Weighted clusters for the spin-1/2 ring-exchange model on the frustrated bilayer anisotropic triangular lattice, J = (1, 0.3, 0.8, 1, 0.5), K = 0.05

Spins 1/2 sit on the infinite frustrated bilayer anisotropic triangular lattice. Its 2D cell has two sites (A1, A2), and A1(0,1) is A1 shifted by (0,1) cells. Each cell's 13 bonds form five symmetry classes:
class 1, J₁ = 1: A1–A1(0,1), A1–A1(1,−1), A2–A2(0,1), A2–A2(1,−1) (in a layer, making separate nets)
class 2, J₂ = 0.3: A1–A1(1,0), A2–A2(1,0) (in a layer, making chains)
class 3, J₃ = 0.8: A1–A2 (rungs, making dimers)
class 4, J₄ = 1: A1–A2(0,1), A1–A2(0,−1), A1–A2(1,−1), A1–A2(−1,1) (diagonals between the layers, making separate nets)
class 5, J₅ = 0.5: A1–A2(1,0), A1–A2(−1,0) (diagonals between the layers, making chains)
H = Σ J Sᵢ·Sⱼ + K Σ R counts each bond once, with K = 0.05 and ħ = 1. Each cell has a term R on the rings A1–A1(0,1)–A1(1,1)–A1(1,0), A1–A1(1,−1)–A1(2,−1)–A1(1,0), A2–A2(0,1)–A2(1,1)–A2(1,0) and A2–A2(1,−1)–A2(2,−1)–A2(1,0). It is the cyclic permutation of the four spins plus its inverse. Bound the ground-state energy per site, e.

Bounds are rounded outwards (lower ones down, upper ones up). Gaps and percentages come from the printed numbers.

Let c₁, c₂, c₃, c₄, c₅ be the means of ⟨S·S⟩ over each class and r that of ⟨R⟩ over the rings. Then e = 2c₁ + 0.3 c₂ + 0.4 c₃ + 2c₄ + 0.5 c₅ + 0.1 r. One bond has S·S = −3/4, 1/4 at total spin 0, 1, with levels −0.75, 0.25 in classes 1 and 4; −0.225, 0.075 in class 2; −0.6, 0.2 in class 3; −0.375, 0.125 in class 5. R lies between −2 and 2. Term by term, e ≥ −4 × 0.75 − 0.225 − (1/2) × 0.6 − 0.375 − 2 × 0.1 = −4.1000.

Any state bounds e from above. These repeat a unit along the given cell vectors, perhaps with commuting or disjoint gates on top, so that interval arithmetic can evaluate them on the infinite lattice.
optimized unit | repeated by | e ≤
four unentangled spins | (1,0) (1,−2) | −0.7 + 10⁻⁶
one 16-site cluster | (2,0) (2,−4) | −0.8239
one 16-site cluster joined by four 4-site gates | (2,0) (2,−4) | −0.8682

For Anderson's cluster bound, spread one cell's total couplings, 4 for c₁, 0.6 for c₂, 0.8 for c₃, 4 for c₄, 1 for c₅ and 0.2 for r, over the matching terms in a cluster, to make an operator W. Averaged over its symmetry copies, ⟨W⟩ = 2e in the ground state, so e ≥ λ/2 for its lowest eigenvalue λ. The weights can be tuned, and other terms added with weights that cancel over equivalent places, since neither changes that average. These are six of 50 clusters tried with tuned weights, each the best trade-off of bound and simplicity in its size range, except III, picked as a weaker contrast:
I, a tetrahedron with three of its 20 neighbours: A1, A2, A2(0,1), A2(−1,1), A1(−1,2), A2(1,0), A2(−1,0)
II, a triangle with six of its 17 neighbours: A1, A2, A2(1,0), A2(0,1), A2(1,−1), A1(0,1), A1(1,−1), A2(0,−1), A2(−1,1)
III, a class-2 bond with eight of its 18 neighbours: A1, A1(1,0), A2, A2(1,0), A1(0,1), A1(1,−1), A1(0,−1), A1(1,1), A1(−1,1), A1(2,−1)
IV, A1 with ten of its 13 neighbours: A1, A1(1,0), A1(−1,0), A1(0,1), A1(0,−1), A1(1,−1), A1(−1,1), A2(0,1), A2(0,−1), A2(1,−1), A2(−1,1)
V, A1 with eleven of its 13 neighbours: A1, A2, A1(1,0), A1(−1,0), A1(0,1), A1(0,−1), A1(1,−1), A1(−1,1), A2(0,1), A2(0,−1), A2(1,−1), A2(−1,1)
VI, a tetrahedron with twelve of its 16 neighbours: A1, A2, A1(1,0), A2(1,0), A1(0,1), A2(0,1), A1(1,−1), A2(1,−1), A1(0,−1), A2(0,−1), A1(1,1), A1(−1,1), A2(1,1), A2(−1,1), A1(2,−1), A2(2,−1)

The table has certified lower bounds on e, with the number of free weights in brackets. The gap is from a row's best bound to the best trial state's energy, relative to 0.8932, that state's depth below the infinite-temperature energy 0.025.
cluster | sites | bonds by class | equal weights | tuned weights | added pair terms | added four-site terms | gap | seconds
I | 7 | 4+3+1+4+2 | −1.3366 | −1.2306 (3) | none free | none free | 41% | <0.1
II | 9 | 8+3+3+8+3 | −1.0885 | −1.0667 (9) | −1.0667 (11) | −1.0667 (62) | 22% | 0.2
III | 10 | 8+6+2+8+2 | −1.2458 | −1.1981 (4) | −1.1980 (5) | −1.1971 (15) | 37% | 0.4
IV | 11 | 8+6+4+8+4 | −1.1715 | −0.9854 (4) | −0.9854 (6) | −0.9853 (38) | 13% | 0.8
V | 12 | 12+6+5+12+6 | −1.0443 | −0.9804 (8) | −0.9803 (10) | −0.9792 (115) | 12% | 5
VI | 16 | 16+10+8+16+10 | −0.9660 | −0.9554 (6) | −0.9554 (8) | not run | 9.8% | 10
On VI, tuned weights close 11% of the gap from −0.9660 and added pair terms none. The 9 sites of II beat the 10 of III by 0.1304.

Number the sites of V from 1 to 12. Each row's terms share its weight evenly.
for | terms | equal weight | mean in a ground state of that W | tuned weight
c₁ | 1–5, 1–6, 1–7, 1–8 | 4/3 | −0.319 | 1.9
c₁ | 2–9, 2–10, 2–11, 2–12 | 4/3 | −0.302 | 1.8
c₁ | 3–5, 3–7, 4–6, 4–8 | 4/3 | −0.370 | 0.3
c₂ | 1–3, 1–4 | 0.2 | 0.209 | 0.3
c₂ | 5–8, 6–7 | 0.2 | 0.219 | 0.5
c₂ | 9–12, 10–11 | 0.2 | 0.200 | −0.2
c₃ | 1–2 | 0.16 | 0.249 | 1.4
c₃ | 5–9, 6–10, 7–11, 8–12 | 0.64 | 0.248 | −0.6
c₄ | 1–9, 1–10, 1–11, 1–12 | 4/3 | −0.283 | 2
c₄ | 2–5, 2–6, 2–7, 2–8 | 4/3 | −0.301 | 1.8
c₄ | 3–9, 3–11, 4–10, 4–12 | 4/3 | −0.375 | 0.2
c₅ | 2–3, 2–4 | 1/3 | 0.207 | 0.2
c₅ | 5–12, 6–11, 7–10, 8–9 | 2/3 | 0.208 | 0.8
r | 4–6–7–1, 4–8–5–1, 6–1–3–7, 8–1–3–5 | 0.2 | −0.103 | 0.2
Equal weights let c₄ be −0.375 on 3–9 but −0.283 on the equivalent 1–9. Tuning gives these two terms the weights 0.050 and 0.50, and both means become −0.300 in a mixture of the tuned W's lowest states. For total Sᶻ = 0, 1, 2, 3, 4, W's lowest levels are −1.9611, −1.9608, −1.9608, −1.9602, −1.8832, and no other sector goes below the least of them. With these rounded weights, interval Cholesky factorization proves W ≥ −1.9612, so e ≥ −0.9806. The table's −0.9804 comes from a separate certificate, with the weights tuned to seven decimals.

The best lower bound is the table's entry for VI with tuned weights, whose certificate isn't printed. So −0.9554 ≤ e ≤ −0.8682, which is 0.1682 to 0.2554 below the unentangled state's −0.7. Diagonalizing 20 sites with periods (4,−2) (1,2) gives an uncertified −0.9577, which the lower bound rules out for the infinite lattice.
uncertified mean | optimum of cluster VI | best trial state | difference × coefficient in e
c₁ | −0.3058 | −0.2868 | 0.0380
c₂ | 0.2077 | 0.2118 | 0.0012
c₃ | 0.2489 | 0.2496 | 0.0003
c₄ | −0.2957 | −0.2773 | 0.0368
c₅ | 0.2068 | 0.2116 | 0.0024
r | −0.1765 | −0.0923 | 0.0084
The last column adds up to 0.0871, which differs from cluster VI's gap of 0.0872 owing to rounding.

Retuning cluster V, without added terms, at other values of K gives these bounds, beside some of its uncertified means:
K | e ≥ | r
−0.55 | −2.5613 | 2.00
−0.35 | −1.7640 | 1.99
−0.15 | −1.0265 | 1.06
0.25 | −1.1727 | −0.89
0.45 | −1.6594 | −1.30
0.85 | −2.7229 | −1.35
Used as a trial state at another K, the original ground state has energy e + (2r)(K − 0.05), which can't be below that row's bound. Since e ≤ −0.8682, K = 0.25 gives r ≥ (−1.1727 + 0.8682)/0.4 ≥ −0.762 and K = −0.15 gives r ≤ (−1.0265 + 0.8682)/(−0.4) ≤ 0.396.